Two unequal rooms joined by two doors

The hard box 0 < x < 15, 0 < y < 7 has a thin hard wall at x = 8, open for 1 < y < 2 and 3 < y < 5. Bound the lowest levels of the continuum −∇².

Bounds, including those on the lowest level's shift, are rounded outwards (lower ones down, upper ones up). Gaps, percentages and the shift come from the printed numbers.

Without the wall, the first levels are 274π²/11025 = 0.2453 and 421π²/11025 = 0.3769. With the doors shut, the first is 113π²/3136 = 0.35563. At energy E, the mode sin qy with q = mπ/7 has κ = √(q² − E), and with unit value at the wall and zero at both ends, its slope drops there by D = κ(coth 8κ + coth 7κ).

Weinstein's method lowers the levels by relaxing ψ = 0 on the wall to the single condition ∫gψ dy = 0. Take g = 1 on (0, 0.75), 5 on (0.75, 1), 7 on (2, 2.25), 5 on (2.25, 2.75), 12 on (2.75, 3), 12 on (5, 5.25) and 2 on (5.25, 7), so that G = ∫g sin qy dy = [1 + 4 cos(3q/4) − 5 cos(q) + 7 cos(2q) − 2 cos(9q/4) + 7 cos(11q/4) − 12 cos(3q) + 12 cos(5q) − 10 cos(21q/4) − 2 cos(7q)]/q. At E = 0.34:

m | κ | D | G | G²/D ≤
1 | 0.372263i | −2.884 | 10.700 | −39.69
2 | 0.6824 | 1.365 | 1.101 | 0.89
3 | 1.2136 | 2.427 | 3.707 | 5.67
4 | 1.698 | 3.396 | −6.012 | 10.65
5 | 2.167 | 4.334 | −2.141 | 1.06
6 | 2.629 | 5.258 | 6.452 | 7.92
7 | 3.087 | 6.174 | 4.099 | 2.73
8 | 3.5427 | 7.085 | −0.402 | 0.03
9 | 3.997 | 7.994 | 0.541 | 0.04
10 | 4.450 | 8.900 | −4.456 | 2.24

The later terms add at most 6.57, for a total of at most −1.89. A negative total means that the constraint removes the one level below E, so λ₁ ≥ 0.34. From above, let ψ solve −∇²ψ = Eψ in each room. Across the doors it is piecewise linear, with 0 at the ends and 2 at 1.5, 6 at 3.5, 6 at 4 and 5 at 4.5. Its transform is F = [−4 sin(q) + 8 sin(3q/2) − 4 sin(2q) − 12 sin(3q) + 12 sin(7q/2) + 2 sin(4q) + 8 sin(9q/2) − 10 sin(5q)]/q². At E = 0.345:

m | κ | D | F | F²D ≤
1 | 0.37892i | −4.135 | 8.764 | −317.5
2 | 0.6787 | 1.358 | −2.243 | 6.9
3 | 1.2115 | 2.423 | −4.815 | 56.2
4 | 1.6964 | 3.393 | 4.876 | 80.7
5 | 2.166 | 4.332 | 2.267 | 22.3
6 | 2.628 | 5.256 | −4.110 | 88.8
7 | 3.086 | 6.172 | −1.216 | 9.2
8 | 3.542 | 7.084 | 0.803 | 4.6
9 | 3.9963 | 7.993 | −0.058 | 0.1
10 | 4.4494 | 8.899 | 0.339 | 1.1

The later terms add at most 43.8, for a total of at most −3.8. This has the sign of ∫|∇ψ|² − Eψ², so λ₁ ≤ 0.345. With several functions of each kind the sums become matrices, whose negative eigenvalues count the levels. The first row below starts afresh, with a constant g on each piece of wall and a single hat function in each door, and later rows subdivide these, most finely near the wall's tips.

functions g, ψ | λ₁ | λ₂ | λ₃ | λ₄ | λ₁'s gap/shift | time
3, 2 | 0.335 to 0.347 | 0.3877 to 0.3937 | 0.740 to 0.783 | 0.933 to 0.956 | 91% | 0.1 s
11, 8 | 0.3412 to 0.3436 | 0.3902 to 0.3916 | 0.7615 to 0.7697 | 0.9469 to 0.9505 | 18% | 0.2 s
21, 16 | 0.34208 to 0.34268 | 0.3906 to 0.3911 | 0.7644 to 0.7667 | 0.9483 to 0.9493 | 4.5% | 0.3 s
45, 36 | 0.342346 to 0.342398 | 0.3908 to 0.3909 | 0.7654 to 0.7657 | 0.9487 to 0.9489 | 0.39% | 0.5 s

The shift of λ₁ from the shut room is 0.01323 to 0.01329, and the table divides by the first. That is 12% of what removing the wall would give, with 43% of it open.